Three proposed lower bounds for LiH³⁺ at R = 1.1

In atomic units and in the continuum, h = −∇²/2 − 3/r₁ − 1/r₂, with the centres fixed 1.1 apart. E is its lowest level.
Test these claims.
(a) By Teller's theorem the total energy, with the repulsion 3/1.1, is at least that of the separated parts, so E ≥ −9/2 − 3/1.1.
(b) Each centre binds the electron by at most its own 1s energy, so E ≥ −9/2 − 1/2.
(c) The first atom has at least −9/2, and by Newton's theorem its cloud feels at most 1/1.1 from the other centre, so E ≥ −9/2 − 1/1.1.

Final and intermediate bounds are rounded outwards (lower ones down, upper ones up) unless marked otherwise, with their coefficients and those of P rounded in the safe direction. The gap comes from the printed bounds.

1. A bound that holds. Put ξ = (r₁ + r₂)/1.1, η = (r₂ − r₁)/1.1, x = (1 − η)/2 and ψ = (ξ + c)^σ·e^(βη − pξ)P(x), with σ = 4.4/(2p) − 1. Then hψ/ψ + 2p²/1.1² = (GP/P − f)/(2r₁r₂), where y = 1/(ξ + c),
f = σ[2pc + σ + 1 − 2(p(c² − 1) + cσ)y + (σ − 1)(c² − 1)y²] and GP = x(1 − x)(4(p² − β²)P + 4βP′ − P″) + (1 − 2x)((2β − 2.2)P − P′).
By Barta's inequality, P > 0 and GP ≥ P·max f prove that h is at least −2p²/R², with R the distance between the centres. P comes from the power series, and a polynomial is nonnegative on [0, 1] if its coefficients' running sums are.
At p = 1.82, σ = 4.4/3.64 − 1 ≈ 0.20879, and c = 0.9 gives f ≤ 0.937 + 0.066y + 0.032y² ≤ 0.981 for 0 < y ≤ 1/1.9.
With β = 1.1, P = 1 − 0.981x + 0.773x² − 0.185x³ + 0.217x⁴ has GP − 0.981P = 0.001561x + 0.0040694x² − 0.0044766x³ + 2.3319262x⁴ − 0.4385408x⁵ − 1.8248832x⁶, with running sums 0, 0.001561, 0.0056304, 0.0011538, 2.33308, 1.8945392, 0.069656.
So E ≥ −2·1.82²/1.1² ≥ −5.476.

2. A trial state. Take e^(−1.73ξ)Y with Y = 1 + 1.4η + 1.4η² + 0.7η³. The volume element is (ξ² − η²)dξ dη. So for charges Z₁ and Z₂ and a decay rate w in ξ, ⟨h⟩ = 2⟨w²(ξ² − 1) + (1 − η²)Y′²/Y² − R(Z₁ + Z₂)ξ − R(Z₁ − Z₂)η⟩/(R²⟨ξ² − η²⟩), with separate averages over ξ and η. The weight e^(−3.46ξ) on ξ > 1 gives ⟨ξ⟩ = 223/173 and ⟨ξ²⟩ = 52229/29929. Also
Y² = 1 + 2.8η + 4.76η² + 5.32η³ + 3.92η⁴ + 1.96η⁵ + 0.49η⁶ and (1 − η²)Y′² = 1.96 + 7.84η + 11.76η² + 3.92η³ − 9.31η⁴ − 11.76η⁵ − 4.41η⁶.
The weight Y² has mean 5161/1500 on |η| < 1, and gives ⟨η⟩ = 3416/5161, ⟨η²⟩ = 8549/15483 and ⟨(1 − η²)Y′²/Y²⟩ = 5082/5161. So
⟨h⟩ ≈ 2(1.73²·0.7451 + 0.98469 − 4.4·1.2890 − 2.2·0.66189)/(1.1²(1.7451 − 0.55215)), and ⟨h⟩ ≤ −5.421.

3. The claims.
(a) comes to −7.227 (rounded up). That's true, as E ≥ −5.476, but the argument fails. Teller's theorem is about the Thomas–Fermi functional, not the Schrödinger equation.
(b) comes to −5, and is false: the trial state lies at least 0.421 below it. Each 1s energy uses the whole kinetic energy, and h has it only once.
(c) comes to −5.410 (rounded down), and is false: the trial state lies at least 0.011 below it. Newton's theorem needs a spherical cloud, and the electron can move towards the other centre.

Result: −5.476 ≤ E ≤ −5.421. The gap is 1.0% of the trial state's total binding, 5.421.